Rotating before bounding: an Ising model with Dzyaloshinskii–Moriya terms on a triangle

Each site has a spin ½ with Pauli matrices X, Y, Z, and a string is a product of these. Enclose the lowest eigenvalue E₀ of
  (a) H = −Z₁Z₂ − Z₁Z₃ − Z₂Z₃ + 2X₁Z₂ − 2Z₁X₂ + 2X₁Z₃ − 2Z₁X₃ + 2X₂Z₃ − 2Z₂X₃
  (b) H = −Z₁Z₂ − Z₁Z₃ − Z₂Z₃ + X₁Z₂ − Z₁X₂ + X₁Z₃ − Z₁X₃ + X₂Z₃ − Z₂X₃

Bounds, including intermediate ones, are rounded outwards (lower ones down, upper ones up). Percentages come from the rounded numbers as printed.

(a) A sum Σ aP of mutually anticommuting strings squares to Σ a², so it is at least −√(Σ a²). Splitting the terms into such groups,
  −2Z₁X₂ − Z₁Z₂ + 2X₁Z₃ ≥ −√(4 + 1 + 4) = −3
  2X₁Z₂ − 2Z₁X₃ + 2X₂Z₃ ≥ −√(4 + 4 + 4) = −2√3
  −2Z₂X₃ − Z₂Z₃ ≥ −√(4 + 1) = −√5
  −Z₁Z₃ ≥ −1
and E₀ ≥ −4 − 2√3 − √5 ≥ −9.7002.

A unitary U = exp(iθG/2) keeps the spectrum but changes this bound, so G and θ can be chosen to improve it. A string P that anticommutes with G becomes U†PU = cP + i·sPG, where c = cos θ and s = sin θ. G = Y₁Z₂X₃ with c = 0.6, s = −0.8 sends
  −Z₁Z₂ → −0.6Z₁Z₂ + 0.8X₁X₃, −Z₂Z₃ → −0.6Z₂Z₃ − 0.8Y₁Y₃, 2X₁Z₂ → 1.2X₁Z₂ + 1.6Z₁X₃, −2Z₁X₃ → −1.2Z₁X₃ + 1.6X₁Z₂
and gives H′ = −0.6Z₁Z₂ + 0.8X₁X₃ − Z₁Z₃ − 0.6Z₂Z₃ − 0.8Y₁Y₃ + 2.8X₁Z₂ + 0.4Z₁X₃ − 2Z₁X₂ + 2X₁Z₃ + 2X₂Z₃ − 2Z₂X₃.
G = Y₁Z₂Z₃ with c = 0.96, s = −0.28 sends
  −0.6Z₁Z₂ → −0.576Z₁Z₂ + 0.168X₁Z₃, −Z₁Z₃ → −0.96Z₁Z₃ + 0.28X₁Z₂, −0.8Y₁Y₃ → −0.768Y₁Y₃ − 0.224Z₂X₃, 2.8X₁Z₂ → 2.688X₁Z₂ + 0.784Z₁Z₃, 2X₁Z₃ → 1.92X₁Z₃ + 0.56Z₁Z₂, 2X₂Z₃ → 1.92X₂Z₃ − 0.56Y₁Y₂, −2Z₂X₃ → −1.92Z₂X₃ + 0.56Y₁Y₃
and gives H″ = −0.016Z₁Z₂ + 2.088X₁Z₃ + 0.8X₁X₃ − 0.176Z₁Z₃ + 2.968X₁Z₂ − 0.6Z₂Z₃ − 0.208Y₁Y₃ − 2.144Z₂X₃ + 0.4Z₁X₃ − 2Z₁X₂ + 1.92X₂Z₃ − 0.56Y₁Y₂.
G = Z₁Y₂X₃ with c = 0.6, s = −0.8 sends
  −0.016Z₁Z₂ → −0.0096Z₁Z₂ + 0.0128X₂X₃, 0.8X₁X₃ → 0.48X₁X₃ − 0.64Y₁Y₂, −0.176Z₁Z₃ → −0.1056Z₁Z₃ − 0.1408Y₂Y₃, −2.144Z₂X₃ → −1.2864Z₂X₃ + 1.7152Z₁X₂, −2Z₁X₂ → −1.2Z₁X₂ − 1.6Z₂X₃, −0.56Y₁Y₂ → −0.336Y₁Y₂ − 0.448X₁X₃
and gives H‴ = −0.0096Z₁Z₂ + 0.0128X₂X₃ + 2.088X₁Z₃ + 0.032X₁X₃ − 0.976Y₁Y₂ − 0.1056Z₁Z₃ − 0.1408Y₂Y₃ + 2.968X₁Z₂ − 0.6Z₂Z₃ − 0.208Y₁Y₃ − 2.8864Z₂X₃ + 0.5152Z₁X₂ + 0.4Z₁X₃ + 1.92X₂Z₃.

Grouping again,
  0.5152Z₁X₂ − 0.6Z₂Z₃ − 0.208Y₁Y₃ ≥ −0.818
  2.968X₁Z₂ + 0.4Z₁X₃ + 1.92X₂Z₃ ≥ −3.558
  −0.0096Z₁Z₂ + 0.032X₁X₃ − 0.1408Y₂Y₃ ≥ −0.145
  −0.976Y₁Y₂ + 0.0128X₂X₃ − 2.8864Z₂X₃ + 2.088X₁Z₃ − 0.1056Z₁Z₃ ≥ −3.696
so E₀ ≥ −8.217.

For an upper bound, use the original H and take the state (unnormalized, with Z = 1 on ↑):
  7|↑↑↑⟩ + 3|↑↑↓⟩ − 5|↓↑↑⟩ + 4|↓↓↑⟩ − 3|↓↓↓⟩ on sites 1, 2 and 3, with ⟨X₁Z₂⟩ = ⟨X₁Z₃⟩ = −35/54, ⟨Z₁X₂⟩ = 10/27, ⟨Z₁Z₂⟩ = ⟨Z₂Z₃⟩ = 29/54, ⟨Z₁X₃⟩ = ⟨Z₂X₃⟩ = 11/18, ⟨Z₁Z₃⟩ = 2/27, ⟨X₂Z₃⟩ = −10/27
This gives ⟨H⟩ = −29/54 − 2/27 − 29/54 + 2·(−35/54) − 2·(10/27) + 2·(−35/54) − 2·(11/18) + 2·(−10/27) − 2·(11/18) = −23/3 ≤ −7.6666.

Hence −8.217 ≤ E₀ ≤ −7.6666, a gap of 7.2% of the trial energy's depth below the spectrum's mean (at 0). Numerically (uncertified) E₀ ≈ −7.6803, so the lower bound has 98% of the slack.

(b) Grouping the terms,
  X₁Z₂ − Z₁Z₂ ≥ −√(1 + 1) = −√2
  −Z₁X₃ + X₂Z₃ − Z₂Z₃ ≥ −√(1 + 1 + 1) = −√3
  −Z₂X₃ + X₁Z₃ − Z₁Z₃ ≥ −√(1 + 1 + 1) = −√3
  −Z₁X₂ ≥ −1
and E₀ ≥ −1 − √2 − 2√3 ≥ −5.8784.

G = Y₂ with c = 0.6, s = 0.8 sends
  −Z₁Z₂ → −0.6Z₁Z₂ − 0.8Z₁X₂, −Z₂Z₃ → −0.6Z₂Z₃ − 0.8X₂Z₃, X₁Z₂ → 0.6X₁Z₂ + 0.8X₁X₂, −Z₁X₂ → −0.6Z₁X₂ + 0.8Z₁Z₂, X₂Z₃ → 0.6X₂Z₃ − 0.8Z₂Z₃, −Z₂X₃ → −0.6Z₂X₃ − 0.8X₂X₃
and gives H′ = 0.2Z₁Z₂ − 1.4Z₁X₂ − Z₁Z₃ − 1.4Z₂Z₃ − 0.2X₂Z₃ + 0.6X₁Z₂ + 0.8X₁X₂ + X₁Z₃ − Z₁X₃ − 0.6Z₂X₃ − 0.8X₂X₃.
G = Y₁X₂Z₃ with c = 0.6, s = −0.8 sends
  −1.4Z₁X₂ → −0.84Z₁X₂ + 1.12X₁Z₃, −Z₁Z₃ → −0.6Z₁Z₃ + 0.8X₁X₂, −1.4Z₂Z₃ → −0.84Z₂Z₃ − 1.12Y₁Y₂, 0.8X₁X₂ → 0.48X₁X₂ + 0.64Z₁Z₃, X₁Z₃ → 0.6X₁Z₃ + 0.8Z₁X₂, −0.8X₂X₃ → −0.48X₂X₃ + 0.64Y₁Y₃
and gives H″ = 0.2Z₁Z₂ − 0.04Z₁X₂ + 1.72X₁Z₃ + 0.04Z₁Z₃ + 1.28X₁X₂ − 0.84Z₂Z₃ − 1.12Y₁Y₂ − 0.2X₂Z₃ + 0.6X₁Z₂ − Z₁X₃ − 0.6Z₂X₃ − 0.48X₂X₃ + 0.64Y₁Y₃.
G = Y₁Z₂Z₃ with c = 0.96, s = 0.28 sends
  0.2Z₁Z₂ → 0.192Z₁Z₂ + 0.056X₁Z₃, 1.72X₁Z₃ → 1.6512X₁Z₃ − 0.4816Z₁Z₂, 0.04Z₁Z₃ → 0.0384Z₁Z₃ + 0.0112X₁Z₂, −1.12Y₁Y₂ → −1.0752Y₁Y₂ + 0.3136X₂Z₃, −0.2X₂Z₃ → −0.192X₂Z₃ − 0.056Y₁Y₂, 0.6X₁Z₂ → 0.576X₁Z₂ − 0.168Z₁Z₃, −0.6Z₂X₃ → −0.576Z₂X₃ − 0.168Y₁Y₃, 0.64Y₁Y₃ → 0.6144Y₁Y₃ − 0.1792Z₂X₃
and gives H‴ = −0.2896Z₁Z₂ + 1.7072X₁Z₃ − 0.04Z₁X₂ − 0.1296Z₁Z₃ + 0.5872X₁Z₂ + 1.28X₁X₂ − 0.84Z₂Z₃ − 1.1312Y₁Y₂ + 0.1216X₂Z₃ − Z₁X₃ − 0.7552Z₂X₃ + 0.4464Y₁Y₃ − 0.48X₂X₃.

Grouping again,
  1.28X₁X₂ − Z₁X₃ − 0.84Z₂Z₃ ≥ −1.829
  −0.04Z₁X₂ ≥ −0.04
  0.5872X₁Z₂ − 0.2896Z₁Z₂ + 0.1216X₂Z₃ + 0.4464Y₁Y₃ ≥ −0.802
  −1.1312Y₁Y₂ − 0.48X₂X₃ − 0.7552Z₂X₃ + 1.7072X₁Z₃ − 0.1296Z₁Z₃ ≥ −2.239
so E₀ ≥ −4.91.

For an upper bound, use the original H and take the state:
  7|↑↑↑⟩ + 3|↑↑↓⟩ + |↑↓↓⟩ − 3|↓↑↑⟩ + |↓↓↑⟩ on sites 1, 2 and 3, with ⟨X₁Z₂⟩ = ⟨X₁Z₃⟩ = −14/23, ⟨Z₁X₂⟩ = 4/23, ⟨Z₁Z₂⟩ = ⟨Z₂Z₃⟩ = 49/69, ⟨Z₁X₃⟩ = ⟨Z₂X₃⟩ = 14/23, ⟨Z₁Z₃⟩ = 29/69, ⟨X₂Z₃⟩ = −4/23
This gives ⟨H⟩ = −49/69 − 29/69 − 49/69 − 14/23 − 4/23 − 14/23 − 14/23 − 4/23 − 14/23 = −319/69 ≤ −4.6231.

Hence −4.91 ≤ E₀ ≤ −4.6231, a gap of 6.2% of the trial energy's depth below the spectrum's mean (at 0). Numerically E₀ ≈ −4.6272, so the lower bound has 99% of the slack.